Ground state of 17 particles with the Coulomb repulsion 1/r on an open cylinder

17 identical classical particles lie on the cylinder ρ = 1, 0 ≤ z ≤ 1 (ρ is the distance from the z axis). Each of the 136 pairs adds v = 1/r, with r the straight-line distance. Enclose the lowest energy E₀ over all configurations.

Bounds are rounded outwards (lower ones down, upper ones up). Gaps come from the printed bounds, and shares of the gap are rounded so that they add up.

The tangent in r² at r = 1.63 gives v ≥ 0.92024 − 0.11546r² (rounded outwards). All points lie in a ball of squared radius 1.25, so Σ_pairs r² ≤ 361.25, and E₀ ≥ 83.4. A regular 17-gon at ρ = 1 has the distances 0.367, 0.722, 1.053, 1.347, 1.596, 1.79, 1.924, 1.991. Unrounded, they give v = 2.721, 1.384, 0.9498, 0.7422, 0.6266, 0.5586, 0.5198, 0.5021, so E₀ ≤ 136.1.

The best of 600 numerical descents (point group C1), with its particles grouped by place on the meridian, and with distances and energies from the unrounded positions:
particles | ρ | z | azimuths φ (°) | nearest r | Σv within
8 | 1 | 0 | 14 59 104 149 194 239 284 329 | 0.765 | 22.43894
9 | 1 | 1 | 0 40 80 120 160 200 240 280 320 | 0.684 | 29.92348
Pairs between rows add 46.26983. The total, verified and rounded up, gives E₀ ≤ 98.6323.

Let K(x, x′) = Σ_m K_m(s, s′) cos m(φ − φ′), s being the place on the meridian. If each K_m is a positive semidefinite form in a few functions of s, then Σ_ij K, with i = j included, is a sum of squares. Subtracting it and sharing the one-body terms among the pairs gives E₀ ≥ 136 min [v − 2K(x, x′) + W(x) + W(x′)] with W = −K(x, x)/16. With functions adapted to the trial configuration above, a semidefinite program picks K at sampled positions, and the minimum is then bounded rigorously on small cells that cover all positions. Its dual, the relaxed optimum, is a pair distribution that no configuration need have. The table gives its (uncertified) particle count and mean z in zones cut midway between the rows above. Gaps are relative to 17a|v′(a)| = 24.8, with a = 0.685 the median nearest distance.
functions for m = 0, 1, … | relaxed optimum | lower bound | gap | seconds
3 2 1 1 | 8.62 at ≈0, 8.38 at 1 | 91.71 | 28% | 5.6
4 2 2 2 2 | 8.49 at ≈0, 8.51 at 1 | 97.35 | 5.2% | 5.8
5 4 3 3 3 2 2 1 | 8.5 at ≈0, 8.5 at 1 | 98.447 | 0.75% | 7.5
6 5 5 5 5 4 4 3 3 2 2 | 8.5 at ≈0, 8.5 at 1 | 98.496 | 0.55% | 7.4
8 7 7 7 6 6 6 6 5 5 4 4 3 3 2 | 8.5 at ≈0, 8.5 at 1 | 98.5047 | 0.51% | 7.9

A harmonic costs nothing on a thin ring where its own sum vanishes. On the trial's largest row, the unrounded angles give Σ_ij cos m(φ − φ′) = 6×10⁻⁵, 9×10⁻⁹, 0, 0, 0, 0, 2×10⁻⁸, 0.004, 80.99, 0.01, 7×10⁻⁷, 0, 0, 0 for m = 1 to 14. Of the best kernel's gap of 0.1276 (with shares from unrounded values), 80% is the trial's Σ_ij K, led by m = 0 (78%). Passing from sampled positions to whole cells loses 3%, and the rest is pairs above the minimum.

The number n of particles with z < 0.5 is 8 in the trial and 8.5 in the best kernel's relaxed optimum. Once n is fixed, pairs with two, one or no particles there can have separate minima. For n = 8 a new kernel gives 28 × 0.6843407 + 72 × 0.7241373 + 36 × 0.7591886 ≥ 98.6302. One more kernel is made for n = 0 to 7 together and one for n = 9 to 17 together (18 s in all), and each n takes the best bound from any kernel, the earlier ones included:
n | E, at least
0 to 5 | 102.2941
6 | 101.1291
7 | 99.7329
8 | 98.6302
9 | 98.6297
10 | 99.2053
11 to 17 | 99.7448
Bounds above 98.6323 rule out all but n = 8 and 9 for a ground state. In all, 98.6297 ≤ E₀ ≤ 98.6323, a gap of 0.010% against the tangent's 61%.